Handy–Bessis bounds for the potential −0.5/r + r³ (three dimensions, ℓ = 2)

A particle in three dimensions has H = ½p² + V(r), with V = −0.5/r + r³ and ħ = m = 1. Its angular momentum is ℓ = 2. Bound the lowest level of this sector, E₀.

Bounds, including derived ones, are rounded outwards (lower ones down, upper ones up). Widths and widening factors come from the printed numbers.

The reduced radial function u obeys −0.5u″ + Uu = Eu, with U = 3r⁻² − 0.5r⁻¹ + r³, and vanishes at the origin like r³. The lowest state has no node, so μₜ = ∫rᵗ Gu dr, with G = r³, are the moments of a positive measure. For a test function Gh, (H − E)Gh = GR with
  R = −0.5h″ − 3r⁻¹h′ + (r³ − 0.5r⁻¹ − E)h.
At E = E₀, ∫GRu dr = 0. Taking h = rᵗ gives
  μₜ₊₃ − Eμₜ − 0.5μₜ₋₁ − 0.5t(t + 5)μₜ₋₂ = 0
With μ₀ = 1, in terms of E, μ₁, μ₋₁ and μ₂,
  μ₃ = E + 0.5μ₋₁
  μ₄ = 0.5 + Eμ₁ + 3μ₋₁
  μ₅ = 7 + 0.5μ₁ + Eμ₂
  μ₆ = E² + 12μ₁ + 0.5Eμ₋₁ + 0.5μ₂

Their Hankel matrix must be positive, also when weighted by r⁻¹. For instance,
  μ₁μ₃ − μ₂² = Eμ₁ + 0.5μ₁μ₋₁ − μ₂² ≥ 0
  μ₂μ₄ − μ₃² = −E² + 0.5μ₂ − Eμ₋₁ + Eμ₁μ₂ + 3μ₂μ₋₁ − 0.25μ₋₁² ≥ 0
Where that fails, some h has R > 0, which the integral above forbids at E₀. At E = 4.3,
  h = r³ + 1000r² − 4200r + 4640
  h′ = 3r² + 2000r − 4200
  h″ = 6r + 2000
  R = r⁶ + 1000r⁵ − 4200r⁴ + 4635.7r³ − 4300.5r² + 17548r − 24852 + 10280r⁻¹
R is positive for r > 0, with minimum 85 at r ≈ 0.935. As h > 0 too, the local energy E + R/h exceeds E, and E₀ > 4.3 (Barta).
At E = 5.7,
  h = r⁷ − 6r⁶ − 20r⁵ + 262r⁴ − 854r³ + 1167r² − 481r − 173.6
  h′ = 7r⁶ − 36r⁵ − 100r⁴ + 1048r³ − 2562r² + 2334r − 481
  h″ = 42r⁵ − 180r⁴ − 400r³ + 3144r² − 5124r + 2334
  R = r¹⁰ − 6r⁹ − 20r⁸ + 256.3r⁷ − 820.3r⁶ + 1242r⁵ − 1766.4r⁴ + 5063.2r³ − 10940.9r² + 12406.2r − 6938.98 + 1529.8r⁻¹
R is positive for r > 0, with minimum 0.21 at r ≈ 2.20. Here h changes sign at r ≈ 2.35. Kept only where h < 0, so that hR < 0, the test function is a trial state of energy below E, so E₀ < 5.7.
The table has the best bounds found as more moments are used, each with an exactly checked h. Diagonalization guides the search for E. The interval's width is relative to the first excitation energy in this sector, E₁ − E₀ ≈ 4.59.

moments up to | matrix size | E₀ | width | seconds
r⁴ | 3 | none | — | 0.03
r⁶ | 4 | ≥ 4.3 | — | 0.04
r⁸ | 5 | [5.40, 7.9] | 0.54 | 0.06
r¹⁰ | 6 | [5.43, 5.67] | 0.052 | 0.06
r¹² | 7 | [5.591, 5.627] | 0.0078 | 0.07
r¹⁴ | 8 | [5.6027, 5.6093] | 0.0014 | 0.09
r¹⁶ | 9 | [5.6033, 5.60489] | 3.5×10⁻⁴ | 0.1
r²⁰ | 11 | [5.604638, 5.604679] | 8.9×10⁻⁶ | 0.2
r²⁴ | 13 | [5.60466698, 5.6046679] | 2.0×10⁻⁷ | 0.2

With moments up to r¹⁰: leaving out the matrix weighted by r⁻¹ widens the interval to [5.43, 5.72], by a factor of 1.2. Any positive factor may multiply both the measure and the test function, which changes the recursion. With moments up to r¹⁰, and factors scaled to the diagonalized state's size:

factor | E₀ | width
exp(−r) | [5.561, 5.67] | 0.024
exp(−3r) | [5.53, 5.621] | 0.020
exp(−7r) | [5.49, 5.72] | 0.050
exp(−0.4r²) | [5.598, 5.620] | 0.0048
exp(−r²) | [5.6038, 5.60507] | 2.8×10⁻⁴
exp(−3r²) | ≤ 6.4 | —

With the factor exp(−r²),
  R = −0.5h″ + (2r − 3r⁻¹)h′ + (r³ − 2r² + 7 − 0.5r⁻¹ − E)h
  μₜ₊₃ − 2μₜ₊₂ + [(2t + 7) − E]μₜ − 0.5μₜ₋₁ − 0.5t(t + 5)μₜ₋₂ = 0
At E = 5.602,
  h = r⁵ − 4.5r⁴ + r³ + 9.4r² − 9.57r + 55.2
  h′ = 5r⁴ − 18r³ + 3r² + 18.8r − 9.57
  h″ = 20r³ − 54r² + 6r + 18.8
  R = r⁸ − 6.5r⁷ + 10r⁶ + 18.798r⁵ − 71.161r⁴ + 58.988r³ + 20.8412r² − 49.21886r + 16.1546 + 1.11r⁻¹
R is positive for r > 0, with minimum 0.0084 at r ≈ 0.961. Also h > 0, so E₀ > 5.602.
At E = 5.63,
  h = r³ − 2r² + 1.1r − 9
  h′ = 3r² − 4r + 1.1
  h″ = 6r − 4
  R = r⁶ − 4r⁵ + 5.1r⁴ − 3.83r³ + 6.76r² − 7.293r + 1.12 + 1.2r⁻¹
R is positive for r > 0, with minimum 0.057 at r ≈ 1.02. Here h changes sign at r ≈ 2.77, so E₀ < 5.63.

moments up to | E₀ with this factor | width | seconds
r⁴ | ≤ 93.6 | — | 0.06
r⁶ | [5.36, 5.622] | 0.057 | 0.06
r⁸ | [5.6026, 5.620] | 0.0038 | 0.05
r¹⁰ | [5.6038, 5.60507] | 2.8×10⁻⁴ | 0.06
r¹² | [5.604623, 5.604704] | 1.8×10⁻⁵ | 0.08
r¹⁴ | [5.6046660, 5.604673] | 1.5×10⁻⁶ | 0.1
r¹⁶ | [5.60466686, 5.60466738] | 1.1×10⁻⁷ | 0.1

Together, these bounds put E₀ in [5.60466698, 5.60466738].

Perturbation theory about the Coulomb potential −9/r, whose lowest state is r³ exp(−3r), multiplies that state by 1 + h₁ + h₂ + …, with
  h₁ = (34r − 4r² − 2r³ − r⁴)/12
  h₂ = (201712r² − 51226r³ − 18977r⁴ − 6720r⁵ + 3108r⁶ + 900r⁷ + 189r⁸)/54432
Its partial sums, of the terms as rounded, compare with the best bounds on E₀ as follows.

order | energy term | sum | (sum − nearer bound)/(E₁ − E₀)
0 and 1 | 19/3 ≈ 6.333 | 6.333 | 0.16
2 | −1805/972 ≈ −1.857 | 4.476 | −0.25
3 | ≈ 8.330 | 12.806 | 1.6
4 | ≈ −108.011 | −95.205 | −22

Let E* be the lowest level for ℓ = 3. With test functions r⁴ exp(−r²) h,
  R = −0.5h″ + (2r − 4r⁻¹)h′ + (r³ − 2r² + 9 − 0.5r⁻¹ − E)h
  μₜ₊₃ − 2μₜ₊₂ + [(2t + 9) − E]μₜ − 0.5μₜ₋₁ − 0.5t(t + 7)μₜ₋₂ = 0
  μ₃ = −9 + E + 0.5μ₋₁ + 2μ₂
  μ₄ = −17.5 + 2E − 11μ₁ + Eμ₁ + 5μ₋₁ + 4μ₂
  μ₅ = −26 + 4E − 21.5μ₁ + 2Eμ₁ + 10μ₋₁ − 5μ₂ + Eμ₂
At E = 7.718,
  h = r⁵ − 4r⁴ − 0.9r³ + 10.3r² − 9.94r + 60.7
  h′ = 5r⁴ − 16r³ − 2.7r² + 20.6r − 9.94
  h″ = 20r³ − 48r² − 5.4r + 20.6
  R = r⁸ − 6r⁷ + 7.1r⁶ + 23.382r⁵ − 68.168r⁴ + 46.0262r³ + 21.4546r² − 24.27308r − 9.9126 + 9.41r⁻¹
R is positive for r > 0, with minimum 0.0053 at r ≈ 1.52. Also h > 0, so E* > 7.718.
At E = 7.76,
  h = r³ − 2.4r − 16
  h′ = 3r² − 2.4
  h″ = 6r
  R = r⁶ − 2r⁵ − 2.4r⁴ − 3.96r³ + 31.5r² − 22.776r − 18.64 + 17.6r⁻¹
R is positive for r > 0, with minimum 0.11 at r ≈ 1.85. Here h changes sign at r ≈ 2.84, so E* < 7.76.
Moments up to r¹⁶ put E* in [7.72005142, 7.72005194], and E* − E₀ in [2.11538404, 2.11538496].